Certified correlations of the spin-(1, ½) XXZ chain

Each cell n ∈ ℤ has spins aₙ and bₙ of lengths 1 and ½ (ħ = 1), and

H = Σₙ [aˣₙbˣₙ + aʸₙbʸₙ + bˣₙaˣₙ₊₁ + bʸₙaʸₙ₊₁ + 0.5 (aᶻₙbᶻₙ + bᶻₙaᶻₙ₊₁)].

Bound the mean of O = aˣₙaˣₙ₊₁ + aʸₙaʸₙ₊₁, averaged over n, in every ground state, and then other correlations.

Bounds, including those on probabilities, are rounded outwards (lower ones down, upper ones up). Widths and probabilities come from the printed bounds.

The spectrum of O runs from about −1.414 to about 1.414. A matrix-product state of bond dimension χ = 48 has energy at most U = −1.2881 per cell. A ground state of H is a trial state for H + tΣₙO, so if that operator's energy is at least L(t), then t⟨O⟩ ≥ L(t) − U.

For t = 0.25, that operator is the sum of the translates of

K = aˣ₁bˣ₁ + aʸ₁bʸ₁ + bˣ₁aˣ₂ + bʸ₁aʸ₂ + 0.5 aᶻ₁bᶻ₁ + 0.5 bᶻ₁aᶻ₂ + 0.25 (aˣ₁aˣ₂ + aʸ₁aʸ₂).

The sectors of K begin at −1.077 for total Sᶻ = ±½, −√5/2 ≈ −1.11803 for ±3/2 and 0.5 for ±5/2. So ⟨O⟩ ≥ (−1.119 + 1.2881)/0.25 ≥ 0.676.

For t = −2, take

K = aˣ₁bˣ₁ + aʸ₁bʸ₁ + bˣ₁aˣ₂ + bʸ₁aʸ₂ + 0.5 aᶻ₁bᶻ₁ + 0.5 bᶻ₁aᶻ₂ − 2 (aˣ₁aˣ₂ + aʸ₁aʸ₂).

The sectors of K begin at −3.783 for total Sᶻ = ±½, −2.304 for ±3/2 and 0.5 for ±5/2. The lowest is a root of 4λ³ + 9λ² − 38λ − 56. So ⟨O⟩ ≤ (−3.783 + 1.2881)/(−2) ≤ 1.248.

Averaged over translations, any state's density matrix on the consecutive sites a₁, b₁, a₂, b₂, a₃, b₃, a₄ (written a₁…a₄) has equal marginals on its first and last five spins. Minimizing the energy over all such matrices, at round values of t picked with hindsight from the optimization below, gives:

t | L(t) | ⟨O⟩
−1 | −2.330 | ≤ 1.042
−0.5 | −1.806 | ≤ 1.036
−0.2 | −1.5001 | ≤ 1.060
0.1 | −1.2087 | ≥ 0.794
0.2 | −1.1175 | ≥ 0.853
0.5 | −1.066 | ≥ 0.444

With t optimized for each side, and shown rounded, the interval closes as follows. Each row rests on separate certificates, which are not printed. Widths are fractions of the operator's spectral range.

best cluster tried of each length, by L(0) | L(0) | best t (lower, upper) | ⟨O⟩ | width | time
a₁b₁a₂ | −1.357 | 0.1987, −1.8 | 0.783 to 1.248 | 16% | 0.08 s
a₁…b₂ | −1.357 | 0.1987, −1.8 | 0.783 to 1.248 | 16% | 0.1 s
a₁…a₃ | −1.324 | 0.203, −1.13 | 0.827 to 1.118 | 10% | 0.2 s
a₁…b₃ | −1.310 | 0.21, −0.75 | 0.849 to 1.073 | 7.9% | 0.5 s
a₁…a₄ | −1.304 | 0.213, −0.52 | 0.855 to 1.035 | 6.4% | 4 s

Without any U, a₁…a₄ allows −1.173 to 1.173; with U = −0.99999 (χ = 1), −0.125 to 1.143; with U = −1.276 (χ = 2), 0.798 to 1.053; with U = −1.2862 (χ = 4), 0.846 to 1.038.

The same method bounds other means. The last two columns, from the density matrix that gives L(0) and from the trial state, are uncertified.

operator | spectral range | proved on a₁…a₄ | width | at L(0) | trial state
aˣₙbˣₙ + aʸₙbʸₙ | 1.414 | −0.638 to −0.508 | 9.2% | −0.581 | −0.571
aᶻₙbᶻₙ | 1 | −0.190 to −0.090 | 10% | −0.141 | −0.146
(aᶻₙ)² | 1 | 0.396 to 0.558 | 16% | 0.475 | 0.493
aᶻₙaᶻₙ₊₁ | 2 | −0.128 to 0.021 | 7.5% | −0.059 | −0.023
aˣₙaˣₙ₊₁ + aʸₙaʸₙ₊₁ | 2.828 | 0.855 to 1.035 | 6.4% | 0.962 | 0.900
bᶻₙbᶻₙ₊₁ | 0.5 | −0.015 to 0.044 | 12% | 0.014 | 0.015
bˣₙbˣₙ₊₁ + bʸₙbʸₙ₊₁ | 1 | 0.148 to 0.229 | 8.1% | 0.191 | 0.183
aᶻₙbᶻₙ₊₁ | 1 | −0.046 to 0.051 | 9.7% | 0.002 | −0.004
aˣₙbˣₙ₊₁ + aʸₙbʸₙ₊₁ | 1.414 | −0.467 to −0.295 | 12% | −0.388 | −0.352

These averages over n have consequences. The spins aₙ and bₙ are entangled for at least some n, as −0.508 < −0.5, the limit for separable states. The spin aₙ has z component 0 with mean probability 44.2 to 60.4%. The signs of ⟨aᶻₙaᶻₙ₊₁⟩, ⟨bᶻₙbᶻₙ₊₁⟩ and ⟨aᶻₙbᶻₙ₊₁⟩ stay open.